The best order of 8 unequal parallel dipoles in a quartic well

8 classical particles move on the x axis: 3 of kind A (moment q = 1, trap energy 0.25x⁴), 2 of kind B (moment q = 2, trap energy 0.5x⁴), 2 of kind C (moment q = 4, trap energy x⁴) and 1 of kind D (moment q = 9, trap energy 2.25x⁴). A pair at distance r adds qq′/r³. Find the order in the ground state, and enclose its energy E₀.

Bounds, including the cost of other orders, are rounded outwards (lower ones down, upper ones up), and the closest rival's energy down and its slack up. Percentages come from the printed bounds.

In a fixed order each pair energy is convex in x′ − x, so it lies above its tangent at trial positions, a constant force 3qq′/r⁴. The particles then decouple. With G the net force on one from the others, minimizing qx⁴/4 − Gx gives E ≥ E_trial − Σ [qx⁴/4 − Gx + ¾(G⁴/q)^(1/3)] for that whole order. Take AACCBDBA at −3.023, −2.425, −1.666, −0.696, 0.145, 1.167, 2.223, 2.942. For each later particle, a row gives the distance, the pair energy and the force on that particle.
A₁ | 0.598, 4.676, 23.459 | 1.357, 1.601, 3.539 | 2.327, 0.317, 0.409 | 3.168, 0.063, 0.06 | 4.19, 0.122, 0.088 | 5.246, 0.014, 0.008 | 5.965, 0.005, 0.002
A₂ | 0.759, 9.148, 36.159 | 1.729, 0.774, 1.343 | 2.57, 0.118, 0.138 | 3.592, 0.194, 0.162 | 4.648, 0.02, 0.013 | 5.367, 0.006, 0.004
C₃ | 0.97, 17.531, 54.219 | 1.811, 1.347, 2.231 | 2.833, 1.583, 1.677 | 3.889, 0.136, 0.105 | 4.608, 0.041, 0.027
C₄ | 0.841, 13.449, 47.976 | 1.863, 5.568, 8.965 | 2.919, 0.322, 0.331 | 3.638, 0.083, 0.069
B₅ | 1.022, 16.862, 49.498 | 2.078, 0.446, 0.644 | 2.797, 0.091, 0.098
D₆ | 1.056, 15.286, 43.425 | 1.775, 1.609, 2.72
B₇ | 0.719, 5.381, 22.451
particle | G | qx³ | slack
A₁ | −27.565 | −27.626 | 6.7×10⁻⁵
A₂ | −14.36 | −14.261 | 0.00028
C₃ | −18.561 | −18.496 | 6.3×10⁻⁵
C₄ | −1.37 | −1.349 | 3.9×10⁻⁵
B₅ | 0.165 | 0.006 | 0.030
D₆ | 14.245 | 14.304 | 4.7×10⁻⁵
B₇ | 22.075 | 21.971 | 0.00018
A₈ | 25.371 | 25.464 | 0.00017
The rows' pair energies sum to 6.798 + 10.26 + 20.638 + 19.422 + 17.399 + 16.895 + 5.381, and the trap adds 72.575. The minimum for AACCBDBA is therefore in [169.337, 169.369].

trial for AACCBDBA | lower | upper | gap/E₀
equal spacing 0.9 from −3.35, matched to the equilibrium | −67 | 185 | 149%
equilibrium rounded to 0.1 | 78 | 172 | 56%
equilibrium rounded to 0.01 | 166.0 | 169.4 | 2.0%
equilibrium rounded to 0.001 | 169.337 | 169.369 | 0.019%

The closest rival, ABCCADBA, taken at −2.984, −2.278, −1.423, −0.455, 0.279, 1.172, 2.226, 2.944, has the unbalanced forces −0.022, 0.151, −0.192, 0.203, −0.017, −0.259, 0.174, −0.008, so it can't go below its energy less its slack, 169.693 − 0.013 = 169.68. Certifying all 840 orders (up to reflection) at their equilibria, in interval arithmetic, took 1.9 s. The table has the lowest 14 and the highest two.
rank | order | spacings | E, at least
1 | AACCBDBA | 0.60, 0.76, 0.97, 0.84, 1.02, 1.06, 0.72 | 169.3680
2 | ABCCADBA | 0.71, 0.85, 0.97, 0.73, 0.89, 1.05, 0.72 | 169.693
3 | AADBCCBA | 0.61, 0.95, 1.02, 0.84, 0.97, 0.85, 0.71 | 169.771
4 | AABDCCBA | 0.59, 0.64, 1.02, 1.20, 0.98, 0.86, 0.71 | 169.980
5 | AACDBCBA | 0.60, 0.76, 1.18, 1.03, 0.84, 0.86, 0.71 | 170.38
6 | AACCDBBA | 0.60, 0.76, 0.98, 1.20, 1.02, 0.73, 0.70 | 170.48
7 | AABCCDBA | 0.59, 0.63, 0.83, 0.98, 1.19, 1.06, 0.72 | 170.57
8 | ABADCCBA | 0.70, 0.63, 0.89, 1.19, 0.98, 0.86, 0.71 | 170.59
9 | AACBCDBA | 0.60, 0.76, 0.83, 0.83, 1.18, 1.06, 0.72 | 170.59
10 | AACBDCBA | 0.60, 0.76, 0.84, 1.03, 1.18, 0.86, 0.71 | 170.64
11 | ABCADCBA | 0.71, 0.86, 0.73, 0.90, 1.18, 0.86, 0.71 | 170.91
12 | AADCBCBA | 0.61, 0.95, 1.18, 0.83, 0.83, 0.85, 0.70 | 170.91
13 | AADCCBBA | 0.62, 0.95, 1.18, 0.98, 0.83, 0.72, 0.70 | 171.23
14 | AABDBCCA | 0.59, 0.64, 1.02, 1.02, 0.84, 0.98, 0.85 | 171.24
839 | CCBAAABD | 0.94, 0.76, 0.54, 0.46, 0.46, 0.55, 0.93 | 217.45
840 | CBAAABCD | 0.78, 0.55, 0.46, 0.46, 0.55, 0.76, 1.10 | 218.34
The first equilibrium's energy is at most 169.3681. So 169.3680 ≤ E₀ ≤ 169.3681, and the ground state is AACCBDBA. Any inequivalent order costs at least 0.32 more, about 0.19% of E₀.